Bounds on the magnetization curve of the spin-1 Heisenberg antiferromagnet on a bond-depleted body-centred cubic lattice, J = (1, 1/2, 3/4)

Spins 1 sit on an infinite body-centred cubic lattice with 1/3 of its bonds removed. Its 3D cell has three sites (A1, A2, B), and A2(0,0,−1) is A2 shifted by (0,0,−1) cells. Each cell's eight bonds form three symmetry classes:
class 1, J₁ = 1: A1–B, A2–B (making three-site paths)
class 2, J₂ = 1/2: A1–A2(0,0,−1), A1–A2(−1,−1,−1) (making chains)
class 3, J₃ = 3/4: A1–A1(1,0,0), A1–A1(0,1,0), A2–A2(1,0,0), A2–A2(0,1,0) (making sheets)
H = Σ J Sᵢ·Sⱼ − h Σ Sᶻᵢ counts each bond once, with ħ = 1. Bound the ground-state energy per site e at every h ≥ 0, and the field h* at which all spins become polarized.

Decimal bounds and ranges are rounded outwards (lower ends down, upper ends up). Gaps come from the rounded bounds.

Let c₁, c₂, c₃ be the mean of ⟨S·S⟩ over each class, and m that of ⟨Sᶻ⟩, which by site letter is m = (2/3)m(A) + (1/3)m(B). Then e = (2/3)c₁ + (1/3)c₂ + c₃ − hm. A piece with total spin T has Tᶻ ≤ T, so any rising line under its levels, plotted against T, is an operator inequality in Tᶻ. Averaged over the piece's symmetry copies, it holds for these means in any state. S₁, S₂, … are a piece's spins as listed, and a sum of spins shares its letter with its quantum number.

The bond A1–B has levels −2, −1, 1 at T = 0, 1, 2, so c₁ ≥ max[−2, m(A) + m(B) − 2, 2m(A) + 2m(B) − 3].
The bond A1–A2(0,0,−1) likewise gives c₂ ≥ max[−2, 2m(A) − 2, 4m(A) − 3].
The bond A1–A1(1,0,0) likewise gives c₃ ≥ max[−2, 2m(A) − 2, 4m(A) − 3].
(a) On the complete bipartite graph of 2 + 3 sites {A1, A1(1,1,0), A1(1,0,0), A1(0,1,0), A2(0,0,−1)}, K = S₁+S₂, L = S₃+S₄+S₅ and T = K+L give K·L = (1/2)T(T+1) − (1/2)L(L+1) − (1/2)K(K+1). Its lowest level for each T is −6, −8, −6, −3, 1, 6 at T = 0, 1, 2, 3, 4, 5, and Tᶻ averages to 5m(A). So
  2c₂ + 4c₃ ≥ max[−8, 10m(A) − 10, 15m(A) − 12, 20m(A) − 15, 25m(A) − 19].
(b) On the five-arm star {A1, B, A1(1,0,0), A1(−1,0,0), A1(0,1,0), A1(0,−1,0)}, K = S₂+…+S₆ and T = S₁+K give S₁·K = (1/2)T(T+1) − (1/2)K(K+1) − 1. Its lowest level for each T is −2, −3, −4, −5, −6, −1, 5 at T = 0, 1, 2, 3, 4, 5, 6, and Tᶻ averages to 5m(A) + m(B). So
  c₁ + 4c₃ ≥ max[−6, 25m(A) + 5m(B) − 26, 30m(A) + 6m(B) − 31].
(c) On the seven-arm star {A1, B, A1(1,0,0), A1(−1,0,0), A1(0,1,0), A1(0,−1,0), A2(0,0,−1), A2(−1,−1,−1)}, K = S₂+…+S₈ and T = S₁+K give S₁·K = (1/2)T(T+1) − (1/2)K(K+1) − 1. Its lowest level for each T is −2, −3, −4, −5, −6, −7, −8, −1, 7 at T = 0, 1, 2, 3, 4, 5, 6, 7, 8, and Tᶻ averages to 7m(A) + m(B). So
  c₁ + 2c₂ + 4c₃ ≥ max[−8, 49m(A) + 7m(B) − 50, 56m(A) + 8m(B) − 57].
(d) On the square {A1, A1(1,1,0), A1(1,0,0), A1(0,1,0)} (opposite corners first), K = S₁+S₂, L = S₃+S₄ and T = K+L give K·L = (1/2)T(T+1) − (1/2)L(L+1) − (1/2)K(K+1). Its lowest level for each T is −6, −5, −3, 0, 4 at T = 0, 1, 2, 3, 4, and Tᶻ averages to 4m(A). So
  4c₃ ≥ max[−6, 4m(A) − 6, 8m(A) − 7, 12m(A) − 9, 16m(A) − 12].

Minimizing e under these, with c₁ ≤ 1, c₂ ≤ 1, c₃ ≤ 1, |m(A)| ≤ 1 and |m(B)| ≤ 1, gives a broken line:
h | optimal c₁, c₂, c₃ | optimal m(A), m(B) | e ≥
0 to 10/7 | −2, −1, −1 | 3/8, −3/8 | −8/3 − (1/8)h
10/7 to 2 | −1, −1, −5/4 | 1/4, 3/4 | −9/4 − (5/12)h
2 to 13/4 | −1, −6/5, −23/20 | 3/10, 7/10 | −133/60 − (13/30)h
13/4 to 11/2 | −1/2, −5/4, −5/4 | 1/4, 1 | −2 − (1/2)h
11/2 to 27/4 | −1/5, −11/10, −19/20 | 2/5, 1 | −29/20 − (3/5)h
27/4 to 29/4 | 0, −3/4, −3/4 | 1/2, 1 | −1 − (2/3)h
29/4 to 17/2 | 1/5, −3/5, −9/20 | 3/5, 1 | −31/60 − (11/15)h
17/2 to 10 | 1/2, 0, 0 | 3/4, 1 | 1/3 − (5/6)h
above 10 | 1, 1, 1 | 1, 1 | 2 − h
As e is concave in h, and its slope is at least −1, only the corners need proof, each by a positive combination of the inequalities. For example:
  h = 0: e = (5/12)c₁ + (1/12)(c₁ + 4c₃) + (1/6)(c₁ + 2c₂ + 4c₃) ≥ −5/6 − 1/2 − 4/3 = −8/3
  h = 11/2: e = (1/2)(−m(B)) + (2/3)(c₁ − 2m(A) − 2m(B)) + (1/3)(c₂ + 2c₃ − 5m(A)) + (1/3)(c₃ − 2m(A)) ≥ −1/2 − 2 − 5/3 − 7/12 = −19/4
  h = 10: e = 2(−m(B)) + (2/3)(c₁ − 2m(A) − 2m(B)) + (1/3)(c₂ − 4m(A)) + (c₃ − 4m(A)) ≥ −2 − 2 − 1 − 3 = −8

Trial states give upper bounds. In the cone state the spins have azimuth 0° at A1, 0° at A2, 180° at B, advancing by 180°, 180° and 180° per cell along the axes, and one polar angle θ. So e ≤ −2 sin²θ + 2 cos²θ − h cos θ, which is least at cos θ = (1/8)h, up to 1.
State 1 has all spins up: c₁ = 1, c₂ = 1, c₃ = 1 and m = 1, so e ≤ 2 − h.

The pieces are added one at a time below. Gaps are relative to 2.000, the size of the trial energy at h = 0. The last column is what the inequalities allow once e is at most the trial energy, before that is rounded.
h | e ≥ from bonds | with (a) | with (b) | with (c) | with (d) | e ≤ | gap | m over its saturated value
0 | −4.000 | −3.334 | −3.000 | −2.667 | −2.667 | −2.000 (cone) | 33% | ≤ 0.50
2 | −4.000 | −3.334 | −3.217 | −3.117 | −3.084 | −2.250 (cone) | 42% | ≤ 0.69
4 | −4.667 | −4.134 | −4.050 | −4.042 | −4.000 | −3.000 (cone) | 50% | 0.08 to 0.84
6 | −5.334 | −5.134 | −5.134 | −5.134 | −5.050 | −4.250 (cone) | 40% | 0.30 to 0.94
8 | −6.667 | −6.434 | −6.434 | −6.434 | −6.384 | −6.000 (state 1) | 19% | 0.50 to 1.00

Above h = 10 the lower bound equals the polarized state's energy, so h* ≤ 10. The cone is lower than that state up to h = 8. Small tilts εu, with u = 4, 4, −1 on A1, A2, B and reversed with each step along the first, second or third axis, do better. As Σ(uᵢ − uⱼ)² is 50, 128 and 256 by class, they change a cell's energy by ε²/2 times hΣSᵢuᵢ² − ΣJSᵢSⱼ(uᵢ − uⱼ)² = 33h − 306, which is negative for h < 102/11. So 9.272 ≤ h* ≤ 10.000.